Charge transfer with three strictly correlated electrons on 8 sites of a triangular lattice

A finite lattice model has three electrons, at most one per site. Along two unit vectors at 60°, the sites are A (3,0), B (1,1), C (2,1), D (3,1), E (1,2), F (2,2), G (3,2), H (0,3):

     A
  B C D
   E F G
  H

The Coulomb pair energy 60/r is rounded to w = 60, 35, 30, 23, 20 at squared distances r² = 1, 3, 4, 7, 9. For 0 ≤ x ≤ 0.7 the mean occupations are ρ = A 0.3, B 0.3, C 0.5, D 0.4, E 0.5, F 0.7 − x, G 0.3, H x. A plan is a mixture of configurations (lists of occupied sites) with these means, and V(x) is the least mean repulsion of any plan.

The pair energies are
   B  C  D  E  F  G  H
A 35 60 60 30 35 30 20
B    60 30 60 35 23 35
C       60 60 60 35 30
D          35 60 60 23
E             60 30 60
F                60 35
G                   23

Lower bounds. For a potential u on the sites, let c be the least of repulsion minus summed u over the 56 configurations. Averaging over a plan gives V(x) ≥ c + Σ u_i ρ_i(x), a line of slope u_H − u_F. Each u below is optimal at the stated x, and a configuration that attains c is in brackets.
1. At x = 0, u = (32, 12, 67, 57, 37, 67, 32, 0) has c = 155 − 166 = −11 (ACF) and Σuρ = 144.5 − 67x, so V ≥ 133.5 − 67x.
2. At x = 0.7, u = (22, 32, 57, 25, 57, 35, 0, 20) has c = 110 − 99 = 11 (ACH) and Σuρ = 107.7 − 15x, so V ≥ 118.7 − 15x.
3. Lines 1 and 2 cross at x ≈ 0.28, where u = (7, 17, 42, 27, 37, 37, 2, 0) has c = 105 − 61 = 44 (ABF) and Σuρ = 84 − 37x, so V ≥ 128 − 37x.
4. Lines 1 and 3 cross at x ≈ 0.18, where u = (32, 17, 67, 52, 37, 62, 27, 0) has c = 105 − 111 = −6 (ABF) and Σuρ = 139 − 62x, so V ≥ 133 − 62x.
5. Lines 2 and 3 cross at x ≈ 0.42, where u = (22, 32, 57, 25, 52, 35, 0, 15) has c = 105 − 89 = 16 (ABF) and Σuρ = 105.2 − 20x, so V ≥ 121.2 − 20x.

Upper bounds. At both ends, and wherever the highest line changes, a plan attains it:
x = 0: 0.3 BDF + 0.3 CEG + 0.2 AEF + 0.1 ACF + 0.1 CDF costs 0.3·125 + 0.3·125 + 0.2·125 + 0.1·155 + 0.1·180 = 133.5.
Lines 1 and 4, x = 0.5/5 = 0.1: 0.3 BDF + 0.3 CEG + 0.2 AEF + 0.1 ACF + 0.1 CDH costs 0.3·125 + 0.3·125 + 0.2·125 + 0.1·155 + 0.1·113 = 126.8.
Lines 4 and 3, x = 5/25 = 0.2: 0.3 CEG + 0.2 AEF + 0.2 BDF + 0.2 CDH + 0.1 ABF costs 0.3·125 + 0.2·125 + 0.2·125 + 0.2·113 + 0.1·105 = 120.6.
Lines 3 and 5, x = 6.8/17 = 0.4: 0.2 AEF + 0.2 BDE + 0.2 CDH + 0.2 CGH + 0.1 ABF + 0.1 CEG costs 0.2·125 + 0.2·125 + 0.2·113 + 0.2·88 + 0.1·105 + 0.1·125 = 113.2.
Lines 5 and 2, x = 2.5/5 = 0.5: 0.3 BDE + 0.3 CGH + 0.2 AEF + 0.1 ACH + 0.1 CDH costs 0.3·125 + 0.3·88 + 0.2·125 + 0.1·110 + 0.1·113 = 111.2.
x = 0.7: 0.3 BDE + 0.3 CGH + 0.2 AEH + 0.1 ACH + 0.1 CDH costs 0.3·125 + 0.3·88 + 0.2·110 + 0.1·110 + 0.1·113 = 108.2.
Mixing neighbouring plans attains it in between, so V is exact throughout. Its greatest sag below its end-to-end chord is 5.84, and relative to that the largest gap was 52% with 2 lines, 7.1% with 3 and 6.6% with 4.

At a kink two potentials are optimal, so their difference stops a combination of counts n from fluctuating:
x | slope | in every optimal plan
0.1 | −67 → −62 | n(B) − n(DFG) = −1
0.2 | −62 → −37 | n(BEH) = 1
0.4 | −37 → −20 | n(DFG) = 1
0.5 | −20 → −15 | n(EH) = 1
For any bias b between −62 and −37, V(x) − bx is least at x = 0.2.